The mixture A₆B₄ in a one-dimensional trap, with Gaussian forces

Six bosons A of mass 4 and four bosons B of mass 3 move in ℝ, each with p²/2m + ½mx² (ħ = ω = 1). A pair at distance r has V = 0.4 exp(−r²) for AA, V = 0.8 exp(−r²) for AB and V = 0.4 exp(−r²) for BB. E is the ground-state energy.

Bounds, including those on the pairs' levels, are rounded outwards (lower ones down, upper ones up). The gap and percentages come from the printed numbers.

The total mass is 24 + 12 = 36. Post's identity makes H − 1/2 a sum of pair terms ½wp² + ½kr² + V, with k = mm′/36 and w = (m + m′)²/(36mm′). Bazley's projection certifies their levels.
pair | number | k | w | √(wk) | first order | level ≥
AA | 15 | 4/9 | 1/9 | 0.2222 | 0.1111 + 0.3266 | 0.4179
AB | 24 | 1/3 | 49/432 | 0.1944 | 0.0972 + 0.6358 | 0.5768
BB | 6 | 1/4 | 1/9 | 0.16667 | 0.0833 + 0.3098 | 0.3542
So E ≥ 0.5 + 15 × 0.4179 + 24 × 0.5768 + 6 × 0.3542 = 22.7369.

The internal kinetic energy of A₆ and B₄ can be reshared, since any normalized mix of pᵢ − P/N, pⱼ − P′/N′ and two species' relative momentum is conjugate to r, with P and P′ their total momenta. A share s from N bosons of total mass M gives like pairs w = 4s/M, and n unlike pairs √w = Σ√(s(N − 1)²/Mn) + √((M + M′)²/36MM′n). A gives 0.37 (was 2/3) to AA and 0.63 (was 1/3) to AB; B gives 0.81 (was 2/3) to AB and 0.19 (was 1/3) to BB (0.28 s to optimize).
pair | w, rounded down | √(wk) | first order | level ≥
AA | 0.37 × 1/6 ≥ 0.061666 | 0.1656 | 0.0828 + 0.3414 | 0.4028
AB | [√(0.63 × 25/576) + √(0.81 × 1/32) + √(1/192)]² ≥ 0.15731 | 0.2290 | 0.1145 + 0.6159 | 0.5940
BB | 0.19 × 1/3 ≥ 0.063333 | 0.1258 | 0.0629 + 0.3262 | 0.3419
Now E ≥ 0.5 + 15 × 0.4028 + 24 × 0.5940 + 6 × 0.3419 = 22.8494.

From above take exp(−½Σar²), with a = 0.3 for AA, 0.053 for AB and 0.19 for BB. A pair has ⟨r²⟩ = (1/2)R and ⟨exp(−r²)⟩ = (1 + R)^(−1/2), where R is its resistance in a network of conductances a. Modes within A have stiffness 6 × 0.3 + 4 × 0.053 = 2.012 and within B have stiffness 6 × 0.053 + 4 × 0.19 = 1.078. Energies are rounded up.
pair | R | (1/4)a(1/m + 1/m′) | (1/4)kR | ⟨V⟩ | all such pairs
AA | 2/2.012 ≈ 0.9940 | 0.0375 | 0.1105 | 0.2833 | 6.4695
AB | (5/6)/2.012 + (3/4)/1.078 + 1/1.272 ≈ 1.8961 | 0.0078 | 0.1581 | 0.4701 | 15.2640
BB | 2/1.078 ≈ 1.855 | 0.0317 | 0.1160 | 0.2368 | 2.3070
With the centre of mass, E ≤ 24.5405.

So 22.8494 ≤ E ≤ 24.5405. The gap 1.6911 is 9.9% of the trial state's Σ|⟨V⟩| = 17.0, and resharing closed 6% of Post's. Gaussians of the unrounded widths overshoot the reshared levels by totals of 0.0976 for AA, 1.3186 for AB and 0.1166 for BB, leaving 0.1583 for the trial state's extra kinetic energy and rounding.

Changing only AB gives:
V for AB | A's share to AB | Post | reshared | upper
−0.8 exp(−r²) | 0.91 | −5.096 | −4.332 | −3.887
0.4 exp(−r²) | 0.31 | 18.188 | 18.189 | 18.451
1.6 exp(−r²) | 0.9 | 26.660 | 27.301 | 34.537